Choosing among the T1 and T2′ conditions

Example 1: BeGe⁺ at 3.40 Å (doublet), in 6-31G

BeGe⁺, with its nuclei 3.40 Å apart along z. We keep 5 electrons in 21 localized ROHF/6-31G orbitals of the doublet, and freeze 30 core electrons. Filled in Hartree–Fock: 1 = σ(Be–Ge), 2 = s(Ge). Half filled: 3 = px(Ge). Empty: 4 = py(Be), 5 = pz(Be), 6 = px(Be), 7 = σ*(Be–Ge), 8 = py(Ge). Outer (empty, and beyond the valence shells): 9–12 = s, px, py, pz on Be; 13–21 = s, px, py, pz, dxy, dyz, dz², dxz, dx²−y² on Ge.

H is the Hamiltonian in these orbitals, defined by its integrals rounded to doubles, and E₀ is its lowest doublet energy, in this finite basis and not the continuum. Energies are in millihartree, measured from the Hartree–Fock energy, rounded to −2089.31056 hartree. Hartree–Fock means the solution that our iterations reach, which need not be the lowest. Bounds are proved, rounding errors included, and other numbers are only computed. The bounds are rounded outwards, and the windows between them come from the printed numbers. A solve can stop short of its optimum, usually by under 0.1 millihartree, so two solves of the same program can differ slightly.

A lower bound L comes from a semidefinite program that writes H − L as a sum of squares, plus terms that vanish at this electron number and spin. The P, Q and G conditions supply the squares O†O in which O is a sum of terms a_p a_q (P), of terms a†_p a†_q (Q), or of terms a†_p a_q and a constant (G). The T2′ condition supplies (C + u)†(C + u) + (C + v)(C + v)†, whose three-body parts cancel. Here C is a sum of cubic terms a†_p a_q a_r, and u and v are sums of single annihilators. The T1 condition supplies C†C + CC† with C a sum of terms a_p a_q a_r. We take the state with S_z = S, and call cubic terms doublet or quartet as they change S_z by ½ or 3/2. The quartet part of T2′ has no u or v, so it is plain T2. The dual program minimizes the energy over one- and two-electron density matrices that give the vanishing terms a zero mean and no allowed square a negative one. No real state need have these relaxed density matrices. A square's mean is a quadratic form in its coefficients, so each condition says that this form's matrix has no negative eigenvalue. To write it, we normal-order the terms with respect to Hartree–Fock, and count distinct products of spin-orbital operators as orthonormal.

An upper bound comes from a trial state, for which we try two or more choices of orbitals and starting point, suggested by a rough solve with the whole T2′ doublet, and keep the most promising. Apart from the bound, we compute the state's second-order perturbation correction, from a random sample of its terms if there are too many to sum.

A selected-CI trial state of about 20,000 determinants in localized orbitals gives E₀ ≤ −69.73, and second-order perturbation theory would lower its energy by less than 0.01. P, Q and G give E₀ ≥ −80.23, so the window between the bounds is 10.50 wide.

P, Q, G and the whole T2′ doublet give E₀ ≥ −70.29, a window of 0.56. With all of T1 and the T2 quartet as well, E₀ ≥ −70.25, a window of 0.52.

In full, the cubic conditions have 8820 rows (T1 doublet), 2660 rows (T1 quartet), 27342 rows (T2′ doublet) and 8820 rows (T2 quartet), one for each independent cubic term. We now start again without them, and add only some at a time, chosen by where their three orbital indices lie. Each round tries several additions, and keeps the one that gains most per new row. We stop after nine rounds, or sooner if we have fewer than four additions to try, or if what is left to gain is under 3% of the rise from our first bound to the whole T2′ doublet's. The sets of orbitals are these.
set | what it holds | orbitals
occupied | the filled and half-filled orbitals | 1–3
valence | the valence orbitals | 1–8
Be | the orbitals that involve Be | 1, 4–7, 9–12
correlated | the half-filled orbitals and those whose occupation changes most in the trial state | 1–3, 5, 7

Before trying a change, we find the lowest and the fifth-lowest eigenvalue of the enlarged matrix at the present relaxed density matrices, in thousandths. A negative eigenvalue is a violation, and any above −0.05 is shown as 0.

For each cubic condition we consider all its rows, those with a repeated index, and those with at least one, two or three indices in each set. A round's candidates are the ones that would add at least 20 rows and at least 25% to our cubic rows, with only one of each size for each condition. If there are more than nine, we make a quick estimate of the lowest eigenvalue with each, and try the six with the lowest ratio of that to √(new rows), and three others at random.

Round 1. We try 9 of the 52 candidates.
addition | new rows | lowest eigenvalue | fifth
(a) T1 doublet, all three indices in the valence set | 448 | −10.4 | −5.6
(b) T1 quartet, all three indices in the valence set | 112 | −6.2 | 0
(c) T2′ doublet, at least two indices in the occupied set | 1476 | −12.4 | −7.7
(d) T2′ doublet, all three indices in the valence set | 1472 | −27.8 | −20.6
(e) T2′ doublet, all three indices in the correlated set | 350 | −14.5 | −9.9
(f) T2 quartet, at least two indices in the occupied set | 450 | −6.8 | −3.2
(g) T2 quartet, all three indices in the valence set | 448 | −11.8 | −8.9
(h) T2 quartet, all three indices in the correlated set | 100 | −10.8 | −5.0
(i) T2 quartet, at least two indices in the correlated set | 1220 | −12.1 | −7.5
Gains (here and below, from the unrounded bounds), largest first: (d) 4.9, (i) 2.0, (c) 1.8, (g) 1.8, (e) 1.4, (h) 0.81, (a) 0.59, (f) 0.46, (b) 0.08.
We add (h), which gives E₀ ≥ −79.42, a window of 9.69.

Round 2, with 100 rows of T2 quartet. We try 9 of the 50 candidates.
addition | new rows | lowest eigenvalue | fifth
(a) T1 doublet, at least one index in the occupied set | 3312 | −4.4 | −2.8
(b) T1 doublet, all three indices in the valence set | 448 | −7.7 | −4.4
(c) T1 quartet, all three indices in the valence set | 112 | −3.4 | 0
(d) T1 quartet, at least one index in the correlated set | 1540 | −4.3 | 0
(e) T2′ doublet, all three indices in the occupied set | 72 | −3.1 | 0
(f) T2′ doublet, all three indices in the valence set | 1472 | −25.1 | −18.3
(g) T2′ doublet, all three indices in the correlated set | 350 | −8.0 | −4.7
(h) T2′ doublet, in full | 27342 | −30.6 | −21.2
(i) T2 quartet, all three indices in the valence set | 348 | −11.1 | −6.2
Gains, largest first: (h) 9.1, (f) 4.1, (i) 1.0, (g) 0.68, (b) 0.29, (a) 0.11, (e) 0.06, (d) 0.03, (c) 0.01.
We add (i), which gives E₀ ≥ −78.40, a window of 8.67.

Round 3, with 448 rows of T2 quartet. We try 9 of the 46 candidates.
addition | new rows | lowest eigenvalue | fifth
(a) T1 doublet, at least two indices in the occupied set | 450 | 0 | 0
(b) T1 doublet, all three indices in the valence set | 448 | −5.1 | −2.7
(c) T2′ doublet, at least one index in the occupied set | 10170 | −24.1 | −14.6
(d) T2′ doublet, all three indices in the valence set | 1472 | −21.0 | −11.8
(e) T2′ doublet, at least two indices in the valence set | 8856 | −25.8 | −15.2
(f) T2′ doublet, all three indices in the correlated set | 350 | −5.0 | −4.1
(g) T2′ doublet, a repeated index | 3402 | −13.3 | −8.2
(h) T2 quartet, at least one index in the correlated set | 4550 | −2.4 | −2.1
(i) T2 quartet, in full | 8372 | −2.4 | −2.2
Gains, largest first: (e) 7.1, (c) 6.8, (d) 3.1, (g) 2.5, (i) 1.9, (h) 1.4, (f) 0.48, (b) 0.11, (a) 0.01.
We add (d), which gives E₀ ≥ −75.32, a window of 5.59.

Round 4, with 448 rows of T2 quartet and 1472 rows of T2′ doublet. We try 9 of the 38 candidates.
addition | new rows | lowest eigenvalue | fifth
(a) T1 doublet, all three indices in the Be set | 648 | 0 | 0
(b) T1 doublet, at least one index in the correlated set | 4980 | −0.7 | 0
(c) T2′ doublet, at least one index in the occupied set | 9048 | −7.5 | −2.6
(d) T2′ doublet, at least two indices in the valence set | 7384 | −6.4 | −3.3
(e) T2′ doublet, at least one index in the valence set | 19448 | −8.3 | −3.8
(f) T2′ doublet, all three indices in the Be set | 1756 | −3.3 | −1.1
(g) T2′ doublet, at least two indices in the correlated set | 2860 | −4.1 | −2.4
(h) T2′ doublet, at least one index in the correlated set | 13910 | −7.9 | −3.6
(i) T2 quartet, all three indices in the Be set | 548 | −0.8 | −0.2
Gains, largest first: (e) 5.0, (h) 4.8, (c) 4.3, (d) 4.0, (g) 2.2, (f) 0.76, (i) 0.03, (a) 0.02, (b) 0.02.
We add (g), which gives E₀ ≥ −73.10, a window of 3.37.

Round 5, with 448 rows of T2 quartet and 4332 rows of T2′ doublet. We try 9 of the 28 candidates.
addition | new rows | lowest eigenvalue | fifth
(a) T1 quartet, at least one index in the valence set | 2088 | 0 | 0
(b) T1 quartet, at least one index in the correlated set | 1540 | 0 | 0
(c) T1 quartet, in full | 2660 | 0 | 0
(d) T2′ doublet, at least one index in the occupied set | 6630 | −4.0 | −1.1
(e) T2′ doublet, at least two indices in the valence set | 4524 | −2.8 | −0.9
(f) T2′ doublet, at least one index in the valence set | 16588 | −4.5 | −1.5
(g) T2′ doublet, at least one index in the correlated set | 11050 | −4.1 | −1.3
(h) T2′ doublet, a repeated index | 2418 | −1.5 | −0.6
(i) T2′ doublet, in full | 23010 | −4.5 | −1.5
Gains, largest first: (f) 2.8, (i) 2.8, (g) 2.6, (d) 2.2, (e) 1.8, (h) 1.1, (a) 0.00, (b) 0.00, (c) 0.00.
We add (h), which gives E₀ ≥ −71.99, a window of 2.26.

Round 6, with 448 rows of T2 quartet and 6750 rows of T2′ doublet. We try 9 of the 24 candidates.
addition | new rows | lowest eigenvalue | fifth
(a) T1 doublet, at least one index in the Be set | 7236 | 0 | 0
(b) T1 quartet, in full | 2660 | 0 | 0
(c) T2′ doublet, at least one index in the occupied set | 6318 | −2.7 | −0.6
(d) T2′ doublet, at least two indices in the valence set | 4212 | −2.6 | −0.6
(e) T2′ doublet, at least one index in the valence set | 15444 | −3.0 | −0.8
(f) T2′ doublet, at least one index in the correlated set | 10530 | −2.8 | −0.7
(g) T2′ doublet, in full | 20592 | −3.0 | −0.8
(h) T2 quartet, at least one index in the occupied set | 2964 | −0.3 | −0.2
(i) T2 quartet, at least two indices in the valence set | 2392 | −0.4 | −0.2
Gains, largest first: (e) 1.7, (g) 1.7, (f) 1.6, (d) 1.3, (c) 1.3, (a) 0.00, (b) 0.00, (h) 0.00, (i) 0.00.
We add (d), which gives E₀ ≥ −70.65, a window of 0.92.

Round 7, with 448 rows of T2 quartet and 10962 rows of T2′ doublet. We try 9 of the 18 candidates.
addition | new rows | lowest eigenvalue | fifth
(a) T1 doublet, at least one index in the correlated set | 4980 | 0 | 0
(b) T1 doublet, in full | 8820 | 0 | 0
(c) T2′ doublet, at least two indices in the Be set | 5148 | −0.2 | −0.1
(d) T2 quartet, at least one index in the occupied set | 2964 | −0.2 | −0.1
(e) T2 quartet, at least one index in the valence set | 6344 | −0.3 | −0.2
(f) T2 quartet, at least two indices in the Be set | 3146 | −0.3 | −0.1
(g) T2 quartet, at least one index in the Be set | 6806 | −0.3 | −0.2
(h) T2 quartet, at least one index in the correlated set | 4550 | −0.3 | −0.1
(i) T2 quartet, in full | 8372 | −0.3 | −0.2
Gains, largest first: (c) 0.08, (d) 0.01, (e) 0.01, (f) 0.01, (g) 0.01, (h) 0.01, (i) 0.01, (a) 0.00, (b) 0.00.
We add (c), which gives E₀ ≥ −70.57, a window of 0.84.

Round 8, with 448 rows of T2 quartet and 16110 rows of T2′ doublet. We try 9 of the 12 candidates.
addition | new rows | lowest eigenvalue | fifth
(a) T1 doublet, at least one index in the valence set | 6792 | 0 | 0
(b) T1 doublet, at least one index in the Be set | 7236 | 0 | 0
(c) T2′ doublet, at least one index in the valence set | 7128 | −0.5 | −0.1
(d) T2′ doublet, at least one index in the correlated set | 4536 | −0.3 | −0.1
(e) T2′ doublet, in full | 11232 | −0.5 | −0.1
(f) T2 quartet, at least one index in the valence set | 6344 | −0.3 | −0.2
(g) T2 quartet, at least one index in the Be set | 6806 | −0.3 | −0.2
(h) T2 quartet, at least one index in the correlated set | 4550 | −0.3 | −0.1
(i) T2 quartet, in full | 8372 | −0.3 | −0.2
Gains, largest first: (e) 0.33, (c) 0.32, (d) 0.18, (f) 0.01, (g) 0.01, (h) 0.01, (i) 0.01, (a) 0.00, (b) 0.00.
We add (c), which gives E₀ ≥ −70.25, a window of 0.52.

Example 2: GeS⁻ at 2.15 Å (doublet), in 6-31G

The definitions and methods carry over from above, with every symbol now referring to this example.

GeS⁻, with its nuclei 2.15 Å apart along z. We keep 11 electrons in 21 localized ROHF/6-31G orbitals of the doublet, and freeze 38 core electrons. Filled in Hartree–Fock: 1 = s(Ge), 2 = σ(Ge–S), 3 = πx(Ge–S), 4 = πy(Ge–S), 5 = s(S). Half filled: 6 = πx*(Ge–S). Empty: 7 = πy*(Ge–S), 8 = σ*(Ge–S). Outer (empty, and beyond the valence shells): 9–17 = s, px, py, pz, dxy, dyz, dz², dxz, dx²−y² on Ge; 18–21 = s, px, py, pz on S.

Energies are in millihartree, measured from the Hartree–Fock energy, rounded to −2472.55668 hartree.

A selected-CI trial state of about 2 million determinants in localized orbitals gives E₀ ≤ −108.9, and second-order perturbation theory would lower its energy by 0.01. P, Q and G give E₀ ≥ −146.7, so the window between the bounds is 37.8 wide.

P, Q, G and the whole T2′ doublet give E₀ ≥ −111.0, a window of 2.1. With all of T1 and the T2 quartet as well, E₀ ≥ −110.8, a window of 1.9.

In full, the cubic conditions have 8820 rows (T1 doublet), 2660 rows (T1 quartet), 27342 rows (T2′ doublet) and 8820 rows (T2 quartet), one for each independent cubic term. The sets of orbitals are these.
set | what it holds | orbitals
occupied | the filled and half-filled orbitals | 1–6
π | the π bonds and antibonds | 3, 4, 6, 7
empty | the empty orbitals | 7–21
correlated | the half-filled orbitals and those whose occupation changes most in the trial state | 1–4, 6–8

Round 1. We try 9 of the 54 candidates.
addition | new rows | lowest eigenvalue | fifth
(a) T1 doublet, all three indices in the correlated set | 294 | −11.6 | −4.0
(b) T1 quartet, in full | 2660 | −7.9 | −5.7
(c) T2′ doublet, at least one index in the occupied set | 17442 | −37.1 | −31.7
(d) T2′ doublet, all three indices in the π set | 176 | −7.6 | −5.7
(e) T2′ doublet, all three indices in the correlated set | 980 | −17.4 | −13.5
(f) T2 quartet, all three indices in the occupied set | 180 | −7.1 | −1.0
(g) T2 quartet, all three indices in the π set | 48 | −8.6 | −3.4
(h) T2 quartet, all three indices in the empty set | 3150 | −0.4 | 0
(i) T2 quartet, all three indices in the correlated set | 294 | −11.6 | −6.1
Gains (here and below, from the unrounded bounds), largest first: (c) 33.5, (e) 2.5, (b) 1.5, (i) 0.76, (a) 0.63, (d) 0.26, (g) 0.18, (f) 0.15, (h) 0.03.
We add (g), which gives E₀ ≥ −146.5, a window of 37.6.

Round 2, with 48 rows of T2 quartet. We try 9 of the 53 candidates.
addition | new rows | lowest eigenvalue | fifth
(a) T1 doublet, at least one index in the occupied set | 5670 | −16.0 | −10.2
(b) T1 doublet, all three indices in the correlated set | 294 | −9.6 | −3.9
(c) T1 doublet, at least one index in the correlated set | 6272 | −16.2 | −11.8
(d) T1 quartet, at least two indices in the π set | 212 | −7.4 | −3.5
(e) T2′ doublet, at least one index in the π set | 12892 | −33.1 | −25.9
(f) T2′ doublet, all three indices in the correlated set | 980 | −15.4 | −12.6
(g) T2 quartet, all three indices in the occupied set | 162 | −5.8 | −1.7
(h) T2 quartet, at least two indices in the π set | 748 | −12.7 | −4.3
(i) T2 quartet, all three indices in the correlated set | 246 | −10.8 | −3.7
Gains, largest first: (e) 18.8, (c) 8.7, (a) 6.9, (f) 2.3, (h) 0.76, (i) 0.58, (b) 0.53, (d) 0.31, (g) 0.15.
We add (i), which gives E₀ ≥ −146.0, a window of 37.1.

Round 3, with 294 rows of T2 quartet. We try 9 of the 49 candidates.
addition | new rows | lowest eigenvalue | fifth
(a) T1 doublet, at least two indices in the occupied set | 1710 | −9.0 | −4.4
(b) T1 doublet, all three indices in the correlated set | 294 | −7.0 | −2.9
(c) T1 quartet, at least two indices in the occupied set | 490 | −6.4 | −2.6
(d) T1 quartet, at least two indices in the π set | 212 | −7.4 | −3.2
(e) T1 quartet, at least one index in the empty set | 2620 | −7.8 | −5.4
(f) T1 quartet, at least two indices in the correlated set | 658 | −7.4 | −4.0
(g) T2′ doublet, at least two indices in the empty set | 21960 | −16.3 | −11.3
(h) T2′ doublet, all three indices in the correlated set | 980 | −13.0 | −9.6
(i) T2′ doublet, at least two indices in the correlated set | 7056 | −27.3 | −19.8
Gains, largest first: (i) 17.1, (g) 12.0, (h) 1.8, (a) 1.2, (e) 1.1, (f) 0.52, (b) 0.30, (c) 0.27, (d) 0.25.
We add (i), which gives E₀ ≥ −128.9, a window of 20.0.

Round 4, with 294 rows of T2 quartet and 7056 rows of T2′ doublet. We try 9 of the 28 candidates.
addition | new rows | lowest eigenvalue | fifth
(a) T1 doublet, at least one index in the correlated set | 6272 | −3.5 | −3.1
(b) T1 quartet, at least one index in the correlated set | 1932 | −3.7 | −2.8
(c) T1 quartet, in full | 2660 | −3.8 | −2.9
(d) T2′ doublet, at least one index in the occupied set | 10848 | −12.2 | −8.5
(e) T2′ doublet, at least two indices in the empty set | 18954 | −11.5 | −8.4
(f) T2′ doublet, at least one index in the empty set | 20244 | −12.6 | −8.7
(g) T2′ doublet, at least one index in the correlated set | 12250 | −10.2 | −7.7
(h) T2′ doublet, a repeated index | 2268 | −6.0 | −4.6
(i) T2′ doublet, in full | 20286 | −12.8 | −9.0
Gains, largest first: (i) 17.9, (f) 17.7, (d) 16.8, (g) 14.9, (e) 14.4, (h) 8.1, (a) 1.9, (c) 0.34, (b) 0.31.
We add (h), which gives E₀ ≥ −120.7, a window of 11.8.

Round 5, with 294 rows of T2 quartet and 9324 rows of T2′ doublet. We try 9 of the 22 candidates.
addition | new rows | lowest eigenvalue | fifth
(a) T1 doublet, at least one index in the π set | 4196 | −2.4 | −2.1
(b) T1 doublet, at least one index in the correlated set | 6272 | −2.4 | −2.1
(c) T1 quartet, at least one index in the empty set | 2620 | −2.8 | −1.5
(d) T1 quartet, in full | 2660 | −2.8 | −1.6
(e) T2′ doublet, at least one index in the occupied set | 10062 | −5.0 | −3.4
(f) T2′ doublet, at least one index in the π set | 6552 | −3.9 | −2.5
(g) T2′ doublet, at least two indices in the empty set | 16848 | −4.9 | −3.8
(h) T2′ doublet, in full | 18018 | −5.5 | −3.8
(i) T2′ doublet, at least one index in the correlated set | 11466 | −5.0 | −3.2
Gains, largest first: (h) 9.7, (i) 9.3, (e) 9.2, (g) 7.0, (f) 6.6, (b) 0.72, (a) 0.60, (c) 0.06, (d) 0.06.
We add (f), which gives E₀ ≥ −114.1, a window of 5.2.

Round 6, with 294 rows of T2 quartet and 15876 rows of T2′ doublet. We try 9 of the 15 candidates.
addition | new rows | lowest eigenvalue | fifth
(a) T1 doublet, at least one index in the occupied set | 5670 | −1.1 | −0.9
(b) T1 doublet, at least one index in the π set | 4196 | −1.3 | −1.0
(c) T1 doublet, at least one index in the empty set | 8640 | −1.3 | −1.2
(d) T1 doublet, at least one index in the correlated set | 6272 | −1.3 | −1.2
(e) T2′ doublet, at least one index in the correlated set | 4914 | −1.6 | −1.2
(f) T2′ doublet, all three indices in the empty set | 6552 | −0.5 | −0.2
(g) T2′ doublet, at least two indices in the empty set | 10998 | −2.0 | −1.1
(h) T2′ doublet, in full | 11466 | −2.0 | −1.3
(i) T2 quartet, in full | 8526 | −0.2 | −0.1
Gains, largest first: (h) 3.1, (e) 2.7, (g) 2.4, (f) 0.52, (c) 0.38, (d) 0.18, (b) 0.14, (a) 0.12, (i) 0.00.
We add (e), which gives E₀ ≥ −111.5, a window of 2.6.